A sum of squares for an Ising–XXZ model on a star with four arms

Each site has a spin ½ with Pauli matrices X, Y, Z, and a string is a product of these. Enclose the lowest eigenvalue E₀ of
  (a) H = −3Z₁Z₂ + 2Z₁Z₃ + 2Z₁Z₄ + Z₁Z₅ + 2X₁X₅ + 2Y₁Y₅
  (b) H = −Z₁Z₂ − Z₁Z₃ − Z₁Z₄ − Z₁Z₅ + 2X₁X₄ + 2Y₁Y₄

Bounds are rounded outwards (lower ones down, upper ones up). Percentages come from the rounded numbers as printed.

(a) Giving each term its own lowest eigenvalue, E₀ ≥ −12. The aim is to write the energy as a constant plus squares A†A, whose means cannot be negative. H is unchanged by the site permutation (3 4). Average the ground state over the group that this generates, and write ≃ between operators that then have equal means. Then H ≃ −3Z₁Z₂ + 4Z₁Z₃ + Z₁Z₅ + 2X₁X₅ + 2Y₁Y₅. In A†A, two strings with real coefficients leave a cross term only if they commute, and a relative factor i reverses that. Take
  A₁ = 8Z₁Z₃ + 2iY₁Z₃X₅ − 2iX₁Z₃Y₅ − 3Z₂Z₃ + 4Z₃Z₄
    A₁†A₁ = 97 + 32X₁X₅ + 32Y₁Y₅ − 48Z₁Z₂ + 64Z₁Z₄ − 8Z₁Z₅ − 24Z₂Z₄ ≃ 97 + 32X₁X₅ + 32Y₁Y₅ − 48Z₁Z₂ + 64Z₁Z₃ − 8Z₁Z₅ − 24Z₂Z₃
Let W = A₁†A₁, and compare it with the energy term by term:
operator | coefficient in W | in 16H
Z₁Z₂ | −48 | −48
Z₁Z₃ | 64 | 64
Z₁Z₅ | −8 | 16
X₁X₅ | 32 | 32
Y₁Y₅ | 32 | 32
Z₂Z₃ | −24 | 0
1 | 97 | 0
So 16H ≃ W − 97 + 24Z₁Z₅ + 24Z₂Z₃. As ⟨W⟩ ≥ 0 and no string's mean exceeds 1 in size, E₀ ≥ (−97 − 24 − 24)/16 = −145/16 = −9.0625.

For an upper bound, take these blocks side by side (unnormalized, with Z = 1 on ↑):
  |↑↑↓⟩ − 4|↓↑↑⟩ on sites 1, 4 and 5, with ⟨Z₁⟩ = ⟨Z₁Z₄⟩ = −15/17, ⟨X₁X₅⟩ = ⟨Y₁Y₅⟩ = −8/17, ⟨Z₁Z₅⟩ = −1
  |↓⟩ on site 2, with ⟨Z₂⟩ = −1
  |↑⟩ on site 3, with ⟨Z₃⟩ = 1
A term's mean is the product of its parts' means in the blocks. This gives ⟨H⟩ = −3·(−15/17)·(−1) + 2·(−15/17) + 2·(−15/17) − 1 + 2·(−8/17) + 2·(−8/17) = −154/17 ≤ −9.0588.

Hence −9.0625 ≤ E₀ ≤ −9.0588, a gap of 0.041% of the trial energy's depth below the spectrum's mean (at 0). Numerically (uncertified) E₀ ≈ −9.06226, so the upper bound has 94% of the slack.

(b) Term by term, E₀ ≥ −8. H is unchanged by the site permutations (2 3 5) and (2 3). Average the ground state over the group that these generate, and write ≃ between operators that then have equal means. Then H ≃ −3Z₁Z₂ − Z₁Z₄ + 2X₁X₄ + 2Y₁Y₄. Take
  A₁ = 4 − 3Z₁Z₃ + 2X₁X₄ + 2Y₁Y₄
    A₁² = 33 − 24Z₁Z₃ + 16X₁X₄ + 16Y₁Y₄ − 8Z₁Z₄ ≃ 33 − 24Z₁Z₂ + 16X₁X₄ + 16Y₁Y₄ − 8Z₁Z₄
Let W = A₁²:
operator | in W | in 8H
Z₁Z₂ | −24 | −24
Z₁Z₄ | −8 | −8
X₁X₄ | 16 | 16
Y₁Y₄ | 16 | 16
1 | 33 | 0
So 8H ≃ W − 33. As ⟨W⟩ ≥ 0, E₀ ≥ −33/8 = −4.125.

For an upper bound, take these blocks side by side:
  |↑↓↓⟩ − 2|↓↓↑⟩ on sites 1, 3 and 4, with ⟨Z₁⟩ = −3/5, ⟨X₁X₄⟩ = ⟨Y₁Y₄⟩ = −4/5, ⟨Z₁Z₃⟩ = 3/5, ⟨Z₁Z₄⟩ = −1
  |↓⟩ on site 2, with ⟨Z₂⟩ = −1
  |↓⟩ on site 5, with ⟨Z₅⟩ = −1
This gives ⟨H⟩ = −(−3/5)·(−1) − 3/5 + 1 − (−3/5)·(−1) + 2·(−4/5) + 2·(−4/5) = −4.

Hence −4.125 ≤ E₀ ≤ −4, a gap of 3.1% of the trial energy's depth below the spectrum's mean (at 0). Numerically E₀ ≈ −4.0000, so the lower bound has all of the slack.